Raising a lower bound with T1 and T2 operators, a few at a time: 6 electrons in 5 orbitals of the cyanomethyl anion, with one electron added

The cyanomethyl anion (C₂H₂N⁻, SMILES N#C[CH2-], with its heavy atoms numbered from the left). Its heavy atoms lie in the xy plane. Bond lengths in Å: N–C2 1.18; C2–C3 1.35. We keep 6 electrons in 5 localized RHF/cc-pVDZ orbitals, and freeze the other 16. Filled in the mean field: 1 = sp(N), 2 = πz(N–C2), 3 = π(N–C2). Empty: 4 = πz*(N–C2), 5 = π*(N–C2–C3).

Let a_p and b_p remove an up and a down electron from orbital p, and E_pq = a_p†a_q + b_p†b_q. Then H = Σ h_pq E_pq + ½ Σ (pq|rs) (E_pq E_rs − δ_qr E_ps) is defined by these rounded integrals, with h_pq = h_qp and (pq|rs) = (qp|rs) = (rs|pq). Any others are set to zero. That can drop small repulsion integrals, apart from their mean field, which we add to h. With that and the rounding, this H is only a model of the active space. Energies are in millihartree.
h11 = −2989, h22 = −2563, h33 = −2683, h44 = −2184, h55 = −1857, h13 = −2, h15 = 3, h24 = −432, h35 = −384
(11|11) = 743, (11|22) = 467, (11|33) = 518, (11|44) = 490, (11|55) = 410, (22|22) = 515, (22|33) = 483, (22|44) = 519, (22|55) = 445, (33|33) = 552, (33|44) = 489, (33|55) = 470, (44|44) = 558, (44|55) = 480, (55|55) = 507
(12|12) = 39, (13|13) = 53, (14|14) = 56, (15|15) = 38, (23|23) = 22, (24|24) = 148, (25|25) = 12, (34|34) = 15, (35|35) = 117, (45|45) = 19
(11|15) = −3, (11|24) = 162, (11|35) = 150, (22|24) = 32, (22|35) = 28, (33|24) = 63, (33|35) = 70, (44|24) = 16, (44|35) = 19, (55|15) = 3, (55|24) = −22, (55|35) = −22
(12|14) = 43, (13|15) = 42, (23|34) = 7, (23|45) = 17, (24|35) = 105, (25|34) = 13, (25|45) = −4

Here we add one electron, and keep the same orbitals and geometry.

E₀ is the lowest energy of this finite-basis H for 7 electrons with total spin 1/2. ⟨H⟩ is linear in the moments γ_pq = ⟨E_pq⟩ and Γ(pq|rs) = ⟨E_pq E_rs⟩ − δ_qr γ_ps, the spin-free one- and two-electron reduced density matrices (RDMs). As H is real, we can take the state to be real, with γ_pq = γ_qp and Γ(pq|rs) = Γ(rs|pq) = Γ(qp|sr). Minimizing ⟨H⟩ over all values of the moments that meet a chosen set of necessary conditions is a semidefinite program, and gives a lower bound (the variational 2-RDM method, or bootstrap).

Our operators are the excitations E_pq, the triplet excitations M_pq = √6 b_p†a_q, the singlet pairs S_pq = b_q a_p + b_p a_q, the triplet pairs T_pq = √6 a_q a_p, the hole pairs S† and T†, and c_p = √2 a_p and c†. The square roots only clear fractions. Averaging a state over all directions of its spin leaves γ and Γ unchanged, so we always do so, for trial states too. Then γ and Γ determine the averages of our operators' products, through ⟨a_p†a_q⟩ = γ_pq/2, ⟨a_p†b_r†b_s a_q⟩ = [2Γ(pq|rs) + Γ(ps|rq)]/6 and ⟨a_p†a_r†a_s a_q⟩ = [Γ(pq|rs) − Γ(ps|rq)]/6, and the same with a and b exchanged.

The N-representability conditions that we impose are:
- Sum rules, two for the number of electrons and one for the total spin: Σ γ_pp = 7, Σ_r Γ(pq|rr) = 6γ_pq and Σ Γ(pq|qp) = −12.
- The square O†O has ⟨O†O⟩ ≥ 0 for every real combination O of the operators in a chosen basis, so that their moment matrix ⟨A†B⟩ is positive semidefinite. It has a block for each type of operator, and the constant 1 counts as type E. Complete blocks give the P (S, T), Q (S†, T†) and G (E, M) conditions.

For a cubic operator O, the three-body terms cancel in the anticommutator {O†, O} = O†O + OO†, which we take as its square. So ⟨{O†, O}⟩ ≥ 0 is one more condition on the same moments (Erdahl). Cubic operators in the basis get blocks of their own, with entries ⟨{A†, B}⟩. The blocks Ec and Ma hold the products E_pq c_r (spin 1/2) and M_pq a_r (spin 3/2), and if complete they give the T2 condition. Sc and Ta hold S_pq c_r (spin 1/2) and T_pq a_r (spin 3/2), and give T1. Not all are independent, as S_pq c_r + S_qr c_p + S_rp c_q = 0. As in the T2′ condition, block Ec can also take linear operators L′ and L″, through ⟨(O + L′)†(O + L′) + (O + L″)(O + L″)†⟩ ≥ 0. We still write this as ⟨{O†, O}⟩, counting L′ and L″ among O's terms and marking them, as in c1′ and c1″.

This H is small enough to diagonalize, so we do that first. To make a trial state, we take the main kets of the exact lowest state, and optimize and round their amplitudes. This trial state, which we don't normalize, gives an upper bound. In its kets, pq creates the singlet pair a_p†b_q† + a_q†b_p†, pp creates a_p†b_p†, and a lone p creates a_p†.
ψ = 500|11 22 33 4⟩ − 50|11 22 55 4⟩ + 38|11 35 44 2⟩ − 27|11 22 35 4⟩ − 11|22 33 55 4⟩ − 8|11 23 44 5⟩ − 6|11 33 55 4⟩ + 6|11 44 55 2⟩ − 5|11 33 55 2⟩ − 3|11 22 45 3⟩ + 3|33 44 55 2⟩
Its energy is U ≈ −8454.683, and its correlation energy, counted from its first ket, is 32. The orbitals hold 2.00, 1.99, 1.96, 1.01 and 0.04 electrons. By the gap we mean U minus the lower bound, and by a gain or loss a rise or fall of the lower bound. We also use E₀ to judge our progress and decide when to stop.

We start with every linear and quadratic operator in the basis. The bound is then −8456.190.

At each step we look for single operators or small groups that would rule out the current minimizer, and shortlist them, mainly by cheap estimates that use ψ. We try each candidate by solving again, and keep the one that raises the bound most per operator. Those that we show or work through are picked afterwards: the winner, and a sample that favours large gains and violations. Choices are made before rounding, and ties or very near ties are broken arbitrarily. Gains, losses and computed bounds follow from the rounded gaps, so a very small gain or loss shows as zero. Moments, matrix entries, weights and other diagnostics are each rounded from unrounded values, so they can disagree in the last digits, or show as zero when small. Numbers are computed in floating point unless they are called proved. Proved bounds are rounded outwards, and the windows between them come from the printed numbers, as do percentages. By the minimizer we mean the optimal moments, taken near their analytic centre if they aren't unique.

Step 1. The gap is 1.507. We try 27 candidates, and show 6.
Gains from some candidates: M32a5, M42a4 and M52a3 → 0.091; M32a5 and M52a3 → 0.059; M53a5 → 0.004; S24c5, S44c3 and S55c3 → 0.095; S34c5, S45c3 and S55c4 → 0.108; S44c3 and S55c3 → 0.037.
A larger group can help where its members can't. So when progress is slow, we may also add many of a block's operators at once, and repeatedly drop those that the certificate needs least. Of the groups along the way that are small enough for one step (never over 14) and keep over 15% of the gain that the pruning starts with, we take the one that gains most per operator. Blocks that are hardly violated or lack fewer than four operators are left out. A dash means that the operators added gain too little to be worth pruning, or that pruning left no such group. In block Ec the pruning starts from only 64 of the missing operators.
block | lowest eigenvalue if complete | missing operators | gain from all | group left by pruning | its gain | per operator
Ec | −0.020 | 135 | 1.377 | E22c4, E23c3, E24c2, E25c3, E33c4, E34c3, E54c3, E54c5, E55c4 | 0.309 | 0.034
Ma | −0.013 | 50 | 0.431 | M23a5, M32a5, M52a3, M53a4 | 0.193 | 0.048
Sc | −0.033 | 50 | 0.508 | S33c2, S34c5, S45c3, S55c2, S55c4 | 0.242 | 0.048
We keep S33c2, S34c5, S45c3, S55c2 and S55c4.

The dual solution is a certificate: it writes ⟨H⟩ as the bound plus nonnegative terms, such as weighted squares. A term's slack is its value in ψ, so the slacks add up to the gap and show where the bound, or ψ, falls short. In a tight certificate, an operator's square can therefore have a large weight only if the operator nearly annihilates ψ. A certificate's split into squares isn't unique, so squares that we quote in different places can come from different splits. If a square averages to −v at the minimizer, forcing it up to zero should raise the bound by about kv²/2, where k is its stiffness. A new operator often gains more than that, since it allows other squares too. One extra solve gives the stiffness of every square: 1/k = gᵀ(∇²Φ)⁻¹g, where g is the gradient of that average with respect to the independent moments, and Φ = −μ Σ log det is the interior-point solver's barrier, summed over the blocks and scalar inequalities, at the central path's point with μ = gap/200.

Step 2. The gap is 1.265. We try 22 candidates, and show 9.
Slack in each block or other part of the certificate, leaving out any that rounds to zero: E 0.51, M 0.06, S 0.06, S† 0.25, T† 0.24, Sc 0.15.
(a) The minimizer has γ55 = 0.052 (0.040 in ψ) and Γ(45|45) = −0.007 (0.000 in ψ; coefficient 19 in ⟨H⟩, counting every term with this moment). For A = S55c3, B = S44c3 and C = S24c5,
⟨{A†, A}⟩ = 8 − 4γ33 − 8γ55 + 4Γ(33|55) + 4Γ(55|55) = 0.004
⟨{A†, B}⟩ = 4Γ(45|45) = −0.029, ⟨{B†, B}⟩ = 8 − 4γ33 − 8γ44 + 4Γ(33|44) + 4Γ(44|44) = 0.048
⟨{A†, C}⟩ = −2Γ(23|45) − 2Γ(25|43) = 0.007, ⟨{B†, C}⟩ = 2Γ(24|53) = 0.034, ⟨{C†, C}⟩ = 4 − 2γ22 − 2γ44 − 2γ55 + 2Γ(22|44) + Γ(22|55) + 2Γ(24|42) + Γ(44|55) = 0.05
So O = A + 0.7B − 0.5C has ⟨{O†, O}⟩ = −0.031, against 0.019 in ψ.
Adding S24c5, S44c3 and S55c3 would give the enlarged matrix the lowest eigenvalue −0.019, whose eigenvector's square has stiffness 520, which suggests a gain of 0.094. They gain 0.072, though none of them helps alone.
(b) The minimizer has γ55 = 0.052 (0.040 in ψ) and Γ(45|45) = −0.007 (0.000 in ψ; coefficient 19 in ⟨H⟩). For A = S55c2, B = S44c2 and C = S33c2,
⟨{A†, A}⟩ = 8 − 4γ22 − 8γ55 + 4Γ(22|55) + 4Γ(55|55) = 0.081
⟨{A†, B}⟩ = 4Γ(45|45) = −0.029, ⟨{B†, B}⟩ = 8 − 4γ22 − 8γ44 + 4Γ(22|44) + 4Γ(44|44) = 0.041
⟨{A†, C}⟩ = 4Γ(35|35) = −0.774, ⟨{B†, C}⟩ = 4Γ(34|34) = 0.00, ⟨{C†, C}⟩ = 8 − 4γ22 − 8γ33 + 4Γ(22|33) + 4Γ(33|33) = 7.75
So O = A + 0.5B + 0.1C has ⟨{O†, O}⟩ = −0.015, against 0.019 in ψ.
Adding S44c2 would give eigenvalue −0.012 and stiffness 720, so we expect 0.052. It gains 0.067.
Gains from other candidates: M22a5, M33a5 and M43a4 → 0.017; M23a5 and M32a5 → 0.065; M32a5, M42a4 and M52a3 → 0.029; S11c2 → 0.039; S23c5 → 0.009; S33c4 → 0.040; S44c3 and S55c3 → 0.037.
We keep S44c2, which takes three electrons from πz(N–C2) and πz*(N–C2).

Step 3. The gap is 1.198. We try 23 candidates, and show 8.
(a) The minimizer has γ55 = 0.053 (0.040 in ψ). For A = S55c2, B = S33c2 and C = S11c2,
⟨{A†, A}⟩ = 8 − 4γ22 − 8γ55 + 4Γ(22|55) + 4Γ(55|55) = 0.0813
⟨{A†, B}⟩ = 4Γ(35|35) = −0.784, ⟨{B†, B}⟩ = 8 − 4γ22 − 8γ33 + 4Γ(22|33) + 4Γ(33|33) = 7.75
⟨{A†, C}⟩ = 4Γ(15|15) = −0.204, ⟨{B†, C}⟩ = 4Γ(13|13) = 0.02, ⟨{C†, C}⟩ = 8 − 8γ11 − 4γ22 + 4Γ(11|11) + 4Γ(11|22) = 7.93
So O = A + 0.1B + 0.03C has ⟨{O†, O}⟩ = −0.0030, against 0.0019 in ψ.
Adding S11c2 would give eigenvalue −0.0047 and stiffness 5500, so we expect 0.061. It gains 0.072.
(b) The minimizer has γ55 = 0.053 (0.040 in ψ). For A = S55c2, B = S25c3, C = S44c2 and D = S33c2,
⟨{A†, A}⟩ = 8 − 4γ22 − 8γ55 + 4Γ(22|55) + 4Γ(55|55) = 0.08128
⟨{A†, B}⟩ = 2γ35 + 2Γ(23|52) − 2Γ(35|55) = −0.0255, ⟨{B†, B}⟩ = 4 − 2γ22 − 2γ33 − 2γ55 + Γ(22|33) + 2Γ(22|55) + 2Γ(25|52) + Γ(33|55) = 0.027
⟨{A†, C}⟩ = 4Γ(45|45) = −0.0084, ⟨{B†, C}⟩ = −2Γ(34|54) = −0.0035, ⟨{C†, C}⟩ = 8 − 4γ22 − 8γ44 + 4Γ(22|44) + 4Γ(44|44) = 0.043
⟨{A†, D}⟩ = 4Γ(35|35) = −0.7838, ⟨{B†, D}⟩ = 2γ35 − 2Γ(22|35) − 2Γ(23|52) − 2Γ(33|35) = 0.199, ⟨{C†, D}⟩ = 4Γ(34|34) = −0.001, ⟨{D†, D}⟩ = 8 − 4γ22 − 8γ33 + 4Γ(22|33) + 4Γ(33|33) = 7.75
So O = A + 0.3B + 0.2C + 0.09D has ⟨{O†, O}⟩ = −0.0012, against 0.0069 in ψ.
Adding S25c3 would give eigenvalue −0.0024 and stiffness 820, so we expect 0.002. It gains 0.004.
Gains from other candidates: M23a5 and M32a5 → 0.051; M23a5, M32a5 and M53a4 → 0.141; M32a5, M42a4 and M52a3 → 0.040; S11c2, S22c4 and S35c2 → 0.104; S11c3 and S55c3 → 0.004; S33c4 → 0.030.
We keep S11c2, which takes three electrons from sp(N) and πz(N–C2). The new certificate has S11c2 in the square of S55c2 − 0.62 S34c5 + 0.58 S45c3 + 0.024 S11c2 + …, with weight 15.

Step 4. The gap is 1.126. We try 23 candidates, and show 6.
Terms with most slack, taking at most one from each block: the square of E35 + 0.71 E24 − 0.23 E55 + 0.26 + … with weight 256 has 0.50; the square of T35† − 0.32 T24† + … with weight 106 has 0.15; the square of S23† + 0.14 S45† + 0.1 S25† + 0.07 S34† + … with weight 112 has 0.13.
Gains from some candidates: M23a5 → 0.014; M23a5 and M32a5 → 0.050; M23a5, M32a5 and M53a4 → 0.136; M23a5 and M53a4 → 0.041; S25c3 → 0.005; S33c4 → 0.029.
We again add many operators at once and prune them. In block Ec the pruning starts from only 64 of the missing operators.
block | lowest eigenvalue if complete | missing operators | gain from all | group left by pruning | its gain | per operator
Ec | −0.0082 | 135 | 1.001 | E22c4, E23c3, E24c2, E25c3, E33c4, E34c3, E34c5, E44c4, E53c2, E54c3, E54c5, E55c4, c4′ | 0.125 | 0.010
Ma | −0.0074 | 50 | 0.233 | M23a5, M32a5, M53a4 | 0.136 | 0.045
Sc | −0.010 | 43 | 0.127 | S33c4, S35c2 | 0.048 | 0.024
We keep M23a5, M32a5 and M53a4.

Step 5. The gap is 0.990. We try 36 candidates, and show 5.
Gains from some candidates: M54a5 → 0.029; M43a5 and M54a5 → 0.058; S23c5 → 0.023; S25c3 → 0.003; S25c3 and S33c4 → 0.029.
We again add many operators at once and prune them. In block Ec the pruning starts from only 64 of the missing operators.
block | lowest eigenvalue if complete | missing operators | gain from all | group left by pruning | its gain | per operator
Ec | −0.011 | 135 | 0.865 | E14c1, E22c4, E23c5, E24c2, E25c3, E33c4, E34c3, E34c5, E45c3, E52c3, E53c2, E54c3, E54c5, E55c4 | 0.086 | 0.0061
Ma | −0.0040 | 47 | 0.097 | M43a5, M54a5 | 0.058 | 0.029
Sc | −0.015 | 43 | 0.116 | S22c4, S33c4 | 0.034 | 0.017
We keep M54a5, which takes two electrons from πz*(N–C2) and π*(N–C2–C3) and puts one into π*(N–C2–C3).

Step 6. The gap is 0.961. We try 22 candidates, and show 8.
(a) The minimizer has Γ(25|52) = −0.048 (−0.036 in ψ; coefficient 12 in ⟨H⟩) and Γ(25|54) = 0.004 (−0.004 in ψ; coefficient −8 in ⟨H⟩). For A = E25c3, B = E45c3 and C = E23c5,
⟨{A†, A}⟩ = 2γ22 − Γ(22|33) + 2Γ(25|52) + Γ(33|55) = 0.0123
⟨{A†, B}⟩ = 2γ24 − Γ(24|33) + 2Γ(25|54) = 0.0193, ⟨{B†, B}⟩ = 2γ44 − Γ(33|44) + Γ(33|55) + 2Γ(45|54) = 0.037
⟨{A†, C}⟩ = −γ22 − Γ(23|32) − Γ(25|52) + Γ(35|53) = 0.0128, ⟨{B†, C}⟩ = −γ24 − Γ(23|34) − Γ(25|54) = −0.004, ⟨{C†, C}⟩ = 2γ22 − Γ(22|55) + 2Γ(23|32) + Γ(33|55) = 0.039
So O = A − 0.5B − 0.4C has ⟨{O†, O}⟩ = −0.0034, against 0.0057 in ψ.
Adding E23c5, E25c3 and E45c3 would give eigenvalue −0.0024 and stiffness 2800, so we expect 0.008. They gain 0.011, though none of them helps alone.
(b) The minimizer has Γ(22|55) = 0.086 (0.065 in ψ). For A = M23a5, B = M43a5, C = M32a5 and D = M53a4,
⟨{A†, A}⟩ = 3γ22 − 2Γ(22|33) − 2Γ(22|55) − Γ(23|32) − Γ(25|52) + Γ(33|55) − Γ(35|53) = 0.00224
⟨{A†, B}⟩ = 3γ24 − Γ(23|34) − 2Γ(24|33) − 2Γ(24|55) − Γ(25|54) = −0.0056, ⟨{B†, B}⟩ = 3γ44 − 2Γ(33|44) + Γ(33|55) − Γ(34|43) − Γ(35|53) − 2Γ(44|55) − Γ(45|54) = 0.026
⟨{A†, C}⟩ = −3Γ(23|23) = −0.0085, ⟨{B†, C}⟩ = −3Γ(23|43) = 0.004, ⟨{C†, C}⟩ = 3γ33 − 2Γ(22|33) + Γ(22|55) − Γ(23|32) − Γ(25|52) − 2Γ(33|55) − Γ(35|53) = 0.060
⟨{A†, D}⟩ = −3Γ(25|45) = −0.049, ⟨{B†, D}⟩ = −3Γ(45|45) = 0.007, ⟨{C†, D}⟩ = 0, ⟨{D†, D}⟩ = 3γ55 + Γ(33|44) − 2Γ(33|55) − Γ(34|43) − Γ(35|53) − 2Γ(44|55) − Γ(45|54) = 2.91
So O = A + 0.2B + 0.1C + 0.02D has ⟨{O†, O}⟩ = −0.00064, against 0.00059 in ψ.
Adding M43a5 would give eigenvalue −0.0010 and stiffness 22000, so we expect 0.011. It gains 0.029.
Gains from other candidates: M32a3 → 0.002; M52a3 → 0.010; S23c5 → 0.020; S25c3 → 0.004; S25c3 and S33c4 → 0.029; S33c4 → 0.020.
We keep M43a5, which takes two electrons from π(N–C2) and π*(N–C2–C3) and puts one into πz*(N–C2). Since M43a5 takes an electron from the nearly empty π*(N–C2–C3), and its adjoint puts an electron into the nearly full π(N–C2), both nearly annihilate ψ, and its square averages to only 0.0032 there. The new certificate has M43a5 in the square of M23a5 + 0.12 M32a5 + 0.09 M43a5 − 0.06 M54a5 + …, with weight 67, and its cross terms with M43a5 supply −24 of the coefficient −44 of Γ(24|55) in ⟨H⟩.

Step 7. The gap is 0.932. We try 27 candidates, and show 8.
add | lowest eigenvector of the enlarged matrix | eigenvalue −v | eigenvector's square in ψ | k | kv²/2 | gain
E23c5, E25c3, E45c3 | 0.9 E25c3 − 0.4 E45c3 − 0.3 E23c5 | −0.0017 | 0.0040 | 1400 | 0.002 | 0.002
M33a4 | M23a5 + 0.1 M32a5 − 0.1 M54a5 + 0.09 M33a4 + … | −0.00017 | 0.00058 | 230000 | 0.003 | 0.006
M42a4, M52a3, M52a5 | 0.8 M23a5 − 0.6 M32a5 + 0.07 M52a3 − 0.04 M52a5 + … | −0.0010 | 0.00093 | 5100 | 0.003 | 0.008
M52a3 | M23a5 − 0.3 M32a5 + 0.06 M43a5 + 0.04 M52a3 + … | −0.00064 | 0.00059 | 11000 | 0.002 | 0.005
S22c4 | 0.8 S55c2 − 0.4 S34c5 + 0.4 S45c3 + 0.013 S22c4 + … | −0.00065 | 0.0035 | 39000 | 0.008 | 0.012
S23c5 | 0.8 S55c2 − 0.4 S34c5 + 0.4 S45c3 + 0.2 S23c5 + … | −0.0011 | 0.0034 | 27000 | 0.016 | 0.020
S33c4 | 0.7 S34c5 − 0.6 S55c2 − 0.4 S45c3 − 0.03 S33c4 + … | −0.0020 | 0.0064 | 7200 | 0.014 | 0.026
S35c2 | 0.9 S55c2 − 0.4 S34c5 + 0.3 S45c3 − 0.2 S35c2 + … | −0.0012 | 0.0029 | 5800 | 0.004 | 0.012
We keep S33c4, which takes three electrons from π(N–C2) and πz*(N–C2). The new certificate has S33c4 in the square of S55c2 − 0.68 S34c5 + 0.55 S45c3 + 0.02 S33c4 + …, with weight 14.

Step 8. The gap is 0.906. We try 27 candidates, and show 7.
Gains from some candidates: M32a3, M34a5 and M52a3 → 0.009; M52a3 → 0.005; S22c4 → 0.012; S22c4 and S35c2 → 0.024; S23c5 → 0.015; S25c3 → 0.001; S35c2 → 0.011.
We again add many operators at once and prune them. In block Ec the pruning starts from only 64 of the missing operators.
block | lowest eigenvalue if complete | missing operators | gain from all | group left by pruning | its gain | per operator
Ec | −0.0076 | 135 | 0.781 | E11c4, E14c1, E22c4, E23c3, E24c4, E25c3, E34c5, E35c4, E53c4, E55c4, c2′, c2″ | 0.097 | 0.0081
Ma | −0.0025 | 45 | 0.033 | – | – | –
Sc | −0.0090 | 42 | 0.050 | S22c4, S35c2 | 0.024 | 0.012
We keep S23c5, which takes three electrons from πz(N–C2), π(N–C2) and π*(N–C2–C3).

With 14 operators added, the bound is −8455.574 and the gap is 0.891. We stop here, after trying two more steps and undoing them, because they gain little per operator. The first one's best candidate, S22c4, would gain only 0.012. Adding many operators at once and pruning them gives no better small group.

To judge what completing one block would gain, we can add up kv²/2 over the negative eigenvectors that it would have at the last minimizer:
block | lowest eigenvalue | Σ kv²/2 | gain
Ec | −0.015 | 0.17 | 0.769
Ma | −0.0037 | 0.012 | 0.032
Sc | −0.021 | 0.013 | 0.035
Ta | 0.0083 | 0 | 0.000
Completing every cubic block would leave a gap of 0.102.

To see which of the first 7 choices still matter, we take each out of the final basis in turn:
operators | gain when added | loss if removed now
S33c2, S34c5, S45c3, S55c2, S55c4 | 0.242 | 0.412
S44c2 | 0.067 | 0.105
S11c2 | 0.072 | 0.065
M23a5, M32a5, M53a4 | 0.136 | 0.194
M54a5 | 0.029 | 0.039
M43a5 | 0.029 | 0.032
S33c4 | 0.026 | 0.021

Call an orbital full if it holds over 1.5 electrons in ψ, empty if under 0.5, and otherwise half-full. This is what the bound loses when a whole class of operators is taken out of the basis, leaving aside the constant and any linear operators:
block | takes electrons from | puts them into | operators | loss
Ma | empty, full | full | 2 | 0.194
Ma | empty, full | half-full | 1 | 0.032
Ma | full, half-full | empty | 1 | 0.135
Ma | empty, half-full | empty | 1 | 0.039
Sc | full, full, full | – | 2 | 0.241
Sc | empty, full, full | – | 1 | 0.015
Sc | full, full, half-full | – | 1 | 0.021
Sc | empty, full, half-full | – | 2 | 0.334
Sc | full, half-full, half-full | – | 1 | 0.105
Sc | empty, empty, full | – | 1 | 0.257
Sc | empty, empty, half-full | – | 1 | 0.060

The sum-of-squares certificate for the conditions that we chose, rounded to rational numbers and verified in exact arithmetic, proves E₀ ≥ −8455.574. These are some of its main squares:
weight | operator | slack
255 | E35 + 0.72 E24 − 0.23 E55 + 0.32 + … | 0.49
214 | S23† + 0.13 S34† + 0.11 S45† + … | 0.05
121 | T23† − 0.09 T34† + 0.07 T45† − 0.03 T25† + … | 0.03
69 | S33† + 0.24 S22† + 0.17 S35† + 0.1 S55† + … | 0.003
69 | M23a5 + 0.11 M32a5 + 0.08 M43a5 − 0.07 M54a5 + … | 0.04
14 | S55c2 − 0.64 S34c5 + 0.56 S45c3 + 0.16 S23c5 + … | 0.08
To see why S23† and S45† go together, note that S23†|11 35 44 2⟩ = −S45†|11 22 33 4⟩ and S23†|11 23 44 5⟩ = 2 S45†|11 22 33 4⟩. In ψ, |11 35 44 2⟩, |11 23 44 5⟩ and |11 22 33 4⟩ have amplitudes 38, −8 and 500, so they cancel in S23† + 0.11 S45†. Its square averages to 0.00027 in ψ, against 0.011 for S23† alone.
Note that S33†|11 22 55 4⟩ = S55†|11 22 33 4⟩. These kets have amplitudes −50 and 500 in ψ, so they cancel in S33† + 0.1 S55†. Its square averages to 0.00056 in ψ, against 0.039 for S33† alone.
Since S55c2 takes an electron from the nearly empty π*(N–C2–C3), and its adjoint puts an electron into the nearly full πz(N–C2), both nearly annihilate ψ, and its square averages to only 0.082 there.

With the trial state, we have proved −8455.574 ≤ E₀ ≤ −8454.682, a window of 0.892, or 2.8% of ψ's correlation energy. Our earlier diagonalization gave E₀ ≈ −8454.705, so the lower bound is off by 0.869 and the upper by 0.023.